A particle in a polyiamond of 43 triangles

·· ·· ·· ▲A ▼B ▲C ·· ▲D ··
▲E ▼F ▲G ▼H ▲I ▼J ▲K ▼L ··
▼M ▲N ▼O ▲P ▼Q ▲R ▼S ▲T ▼U
▲V ▼W ▲X ▼Y ▲Z ▼a ▲b ▼c ··
▼d ▲e ▼f ▲g ▼h ▲i ▼j ▲k ··
·· ▼l ▲m ▼n ▲o ▼p ·· ▼q ··

These equilateral triangles of side 1 are joined along their common edges. Bound the lowest eigenvalue λ₁ of the continuum −∇² with hard walls. How much must be known about the higher levels?

Bounds are rounded outwards (lower ones down, upper ones up), and the tabulated levels μ are rounded down and Ritz values up. Gaps come from the printed bounds.

The area is 43√3/4, so Faber–Krahn gives λ₁ ≥ 0.9757. Along the three lattice directions, chord lengths ℓ are at most (6, 5, 5) in R; (5, 5, 5) in N, O, P and Q; (6, 5, 4) in S, Z, a, g and h. Each chord costs at least π²/ℓ², |∇ψ|² is 2/3 of the three squared derivatives' sum, and no triangle, listed or not, has a smaller Σ1/ℓ² than the first, so λ₁ ≥ (2π²/3)(1/36 + 1/25 + 1/25) ≥ 0.7091.

Crouzeix–Raviart functions are linear on each triangle and match only at edge midpoints. Their lowest level μ obeys μu = 16u − 4s, where s sums u over the other edges of an edge's two triangles. By Collatz–Wielandt, the largest s/u for any positive u on the 54 inner edges bounds μ from below:

edge | u | s | s/u ≤
AB | 12 | 33 + 12 = 45 | 3.750
AH | 33 | 12 + 51 + 60 = 123 | 3.728
BC | 12 | 12 + 31 = 43 | 3.584
CJ | 31 | 12 + 58 + 45 = 115 | 3.710
DL | 8 | 28 | 3.500
EF | 13 | 14 + 34 = 48 | 3.693
EM | 14 | 13 + 36 = 49 | 3.500
FG | 34 | 13 + 51 + 63 = 127 | 3.736
GH | 51 | 33 + 34 + 63 + 60 = 190 | 3.726
GO | 63 | 34 + 51 + 65 + 86 = 236 | 3.747
HI | 60 | 33 + 51 + 58 + 81 = 223 | 3.717
IJ | 58 | 31 + 60 + 81 + 45 = 217 | 3.742
IQ | 81 | 60 + 58 + 95 + 90 = 303 | 3.741
JK | 45 | 31 + 58 + 28 + 52 = 169 | 3.756
KL | 28 | 8 + 45 + 52 = 105 | 3.750
KS | 52 | 45 + 28 + 74 + 48 = 195 | 3.750
MN | 36 | 14 + 65 + 56 = 135 | 3.750
NO | 65 | 63 + 36 + 56 + 86 = 241 | 3.708
NW | 56 | 36 + 65 + 38 + 69 = 208 | 3.715
OP | 86 | 63 + 65 + 95 + 99 = 322 | 3.745
PQ | 95 | 81 + 86 + 99 + 90 = 356 | 3.748
PY | 99 | 86 + 95 + 91 + 99 = 371 | 3.748
QR | 90 | 81 + 95 + 74 + 88 = 338 | 3.756
RS | 74 | 52 + 90 + 88 + 48 = 278 | 3.757
Ra | 88 | 90 + 74 + 93 + 73 = 330 | 3.750
ST | 48 | 52 + 74 + 21 + 30 = 177 | 3.688
TU | 21 | 48 + 30 = 78 | 3.715
Tc | 30 | 48 + 21 + 41 = 110 | 3.667
VW | 38 | 56 + 17 + 69 = 142 | 3.737
Vd | 17 | 38 + 25 = 63 | 3.706
WX | 69 | 56 + 38 + 91 + 74 = 259 | 3.754
XY | 91 | 99 + 69 + 74 + 99 = 341 | 3.748
Xf | 74 | 69 + 91 + 51 + 66 = 277 | 3.744
YZ | 99 | 99 + 91 + 93 + 88 = 371 | 3.748
Za | 93 | 88 + 99 + 88 + 73 = 348 | 3.742
Zh | 88 | 99 + 93 + 72 + 65 = 329 | 3.739
ab | 73 | 88 + 93 + 41 + 51 = 273 | 3.740
bc | 41 | 30 + 73 + 51 = 154 | 3.757
bj | 51 | 73 + 41 + 48 + 29 = 191 | 3.746
de | 25 | 17 + 51 + 24 = 92 | 3.680
ef | 51 | 74 + 25 + 24 + 66 = 189 | 3.706
el | 24 | 25 + 51 + 13 = 89 | 3.709
fg | 66 | 74 + 51 + 72 + 50 = 247 | 3.743
gh | 72 | 88 + 66 + 50 + 65 = 269 | 3.737
gn | 50 | 66 + 72 + 24 + 24 = 186 | 3.720
hi | 65 | 88 + 72 + 48 + 35 = 243 | 3.739
ij | 48 | 51 + 65 + 35 + 29 = 180 | 3.750
ip | 35 | 65 + 48 + 16 = 129 | 3.686
jk | 29 | 51 + 48 + 8 = 107 | 3.690
kq | 8 | 29 | 3.625
lm | 13 | 24 + 24 = 48 | 3.693
mn | 24 | 50 + 13 + 24 = 87 | 3.625
no | 24 | 50 + 24 + 16 = 90 | 3.750
op | 16 | 35 + 24 = 59 | 3.688

So μ ≥ 16 − 4×139/37 = 36/37, from RS. Liu's bound 1/λ₁ ≤ 1/μ + (0.1893h)² allows for what such functions miss on triangles of side h. With h = 1 it gives λ₁ ≥ 0.9401. From above, take a continuous piecewise linear ψ with these values on the lattice with h = 1/2, where dots lie on the wall:

                 ·   ·   ·       ·
               ·   2   2   ·   ·   ·
     ·   ·   ·   5   6   5   ·   0   ·
   ·   3   5   9  11  10   7   3   ·
 ·   3   7  12  15  15  12   7   ·   ·   ·
   ·   6  12  17  18  17  13   7   2   ·
     ·  10  16  20  20  17  11   5   ·
   ·   7  14  18  20  18  13   7   ·
 ·   4  10  15  18  17  14   8   ·
   ·   5  10  14  14  12   8   3   ·
     ·   5   8  10   9   6   ·   1   ·
       ·   3   5   5   4   ·   ·   ·
         ·   ·   ·   ·   ·       ·

With Σψ² = 8069 and Σψψ′ = 22419 over neighbouring pairs, λ₁ ≤ 32(24207 − 22419)/(24207 + 22419) ≤ 1.228. On finer meshes, the same two methods give:

h | edges | μ | lower | upper | gap/upper | time
1/2 | 237 | 1.113 | 1.102 | 1.216 | 9.4% | 20 ms
1/4 | 990 | 1.140 | 1.137 | 1.178 | 3.5% | 30 ms
1/8 | 4044 | 1.150 | 1.149 | 1.165 | 1.4% | 90 ms
1/16 | 16344 | 1.1543 | 1.1541 | 1.1598 | 0.49% | 1.2 s (also bounding λ₂ to λ₅)

The finest mesh also proves λ₂ ≥ ρ = 2.57. For a normalized trial state u of energy Λ < ρ and a field σ with div σ = −Λu, let η² = ∫|σ − ∇u|². Lehmann–Goerisch gives 1/λ₁ ≤ 1/Λ + ρη²/(Λ²(ρ − Λ)).

degree | triangles | η² | lower | upper Λ | gap/upper | time
2 | 172 | 0.0103 | 1.145 | 1.1644 | 1.7% | 20 ms
4 | 172 | 0.0025 | 1.1540 | 1.1586 | 0.40% | 40 ms
2 | 316, graded | 0.0014 | 1.1556 | 1.15823 | 0.23% | 30 ms
4 | 460, graded | 1.2×10⁻⁵ | 1.156964 | 1.156986 | 0.0019% | 90 ms

Keep degree 4 without grading, whose lowest Ritz values are 1.1586, 2.586, 3.234 and 4.612. With n states, ρ must bound level n + 1 and exceed the n-th of these.

n | source of ρ | ρ | λ₁ ≥ | gap/1.1586
1 | two equal discs (Krahn–Szegő) | 1.95 | 1.1524 | 0.54%
1 | h = 1/2 | 2.43 | 1.1538 | 0.41%
1 | h = 1/4 | 2.53 | 1.1539 | 0.41%
1 | h = 1/16 | 2.57 | 1.1540 | 0.40%
2 | h = 1/16 | 3.21 | 1.1546 | 0.35%
4 | h = 1/16 | 5.15 | 1.1553 | 0.28%